The one-dimensional soft-Coulomb model of [He–H–H]²⁺

Two electrons on a continuous line repel by w(r) = 1/√(r² + 0.25), in atomic units. Fixed nuclei of charges 2, 1 and 1 at x = −1.75, 0.25 and 1.75 attract each with v(x) = −2/√((x + 1.75)² + 0.25) − 1/√((x − 0.25)² + 0.25) − 1/√((x − 1.75)² + 0.25). E is the lowest singlet. Nuclear repulsion is not included.

Bounds, including those on v and orbital energies, are rounded outwards (lower ones down, upper ones up). Gaps come from the printed numbers.

Cutting the line at ±6 with Neumann conditions can only lower E, and v ≥ −0.756 outside. With one or two electrons out there, their repulsion dropped and the rest bounded as below, the energy is at least −3.545 − 0.756 = −4.301 or −2 × 0.756 = −1.512. So a lower bound for |x| < 6 holds on the whole line, up to −4.301.

At the nuclei, v(−1.75) = −4 − 1/√4.25 − 1/√12.5 = −4.768, v(0.25) = −2/√4.25 − 2 − 1/√2.5 = −3.603 and v(1.75) = −2/√12.5 − 1/√2.5 − 2 = −3.198. Inside the cuts, orbitals 1 to 4 have energies of at least −3.545, −2.875, −2.135, −1.492. Dropping w gives E ≥ −2 × 3.545 = −7.090.

A preliminary trial state gives E ≤ −6.08. Bazley's inequality w ≥ P[P(w + c)⁻¹P]⁻¹P − c holds for any projection P and shift c > 0. If P keeps the orbital products with energy under the cutoff −6.08 + c, all others stay at or above −6.08, and a finite matrix gives the bound. For the orbitals (1,1) alone, ⟨w⟩ ≈ 1.264 would become 1/0.4663 − 1 ≈ 1.145 at c = 1. The cutoff −5.08 keeps (1,1), (1,2), (1,3) and (2,2), where 1/(w + 1) ≈ [[0.466, −0.062, 0.004, −0.037], [−0.062, 0.606, −0.099, 0.066], [0.004, −0.099, 0.631, −0.023], [−0.037, 0.066, −0.023, 0.531]]. From unrounded entries and orbital energies, H becomes [[−5.9068, 0.2126, 0.0257, 0.1261], [0.2126, −5.6850, 0.2647, −0.1892], [0.0257, 0.2647, −5.0502, 0.0386], [0.1261, −0.1892, 0.0386, −4.8311]], which gives −6.088. The best trial state's main configurations in the first eight orbitals have these uncertified weights.
orbitals | energy | in that matrix's lowest state | in the best trial state
(1,1) | −2 × 3.545 = −7.090 | 0.6134 | 0.5807
(1,2) | −3.545 − 2.875 = −6.420 | 0.3391 | 0.3595
(2,2) | −2 × 2.875 = −5.750 | 0.0290 | 0.0310
(1,3) | −3.545 − 2.135 = −5.680 | 0.0184 | 0.0202
(2,3) | −2.875 − 2.135 = −5.010 | left out | 0.0034
(1,4) | −3.545 − 1.492 = −5.037 | left out | 0.0033
(3,3) | −2 × 2.135 = −4.270 | left out | 0.0007
all others | – | 0.0001 | 0.0012

Rayleigh–Ritz with walls at ±6 gives upper bounds, and gaps are relative to w's effect, 1.01.
c | cutoff | Neumann states | lower | upper | gap | time
1 | −5.08 | 4 | −6.088 | −6.062 | 2.6% | 80 ms
2 | −4.08 | 11 | −6.0831 | −6.0764 | 0.66% | 80 ms
5 | −1.08 | 43 | −6.0808 | −6.0796 | 0.12% | 90 ms
10 | 3.92 | 106 | −6.08044 | −6.08021 | 0.023% | 0.11 s
30 | 23.92 | 347 | −6.0803721 | −6.0803628 | 0.00092% | 0.31 s
So −6.0803721 ≤ E ≤ −6.0803628. Removing one electron leaves [He–H–H]³⁺ in [−3.54465, −3.54464], costing 2.5357128 to 2.5357321.

Moving the three nuclei gives:
spacings | nuclear repulsion | that plus E
1, 0.5 | w(0.5) + 2w(1) + 2w(1.5) = 4.4680 | [−3.67729, −3.67726]
1.5, 1 | w(1) + 2w(1.5) + 2w(2.5) = 2.9438 | [−3.92103, −3.92101]
2, 1.5 | w(1.5) + 2w(2) + 2w(3.5) = 2.16828346 | [−3.9120887, −3.9120793]
2.5, 2 | w(2) + 2w(2.5) + 2w(4.5) = 1.7113 | [−3.86834, −3.86832]
3.5, 3 | w(3) + 2w(3.5) + 2w(6.5) = 1.2013 | [−3.80500, −3.80494]
So along this path the total has a local minimum between (1, 0.5) and (2, 1.5).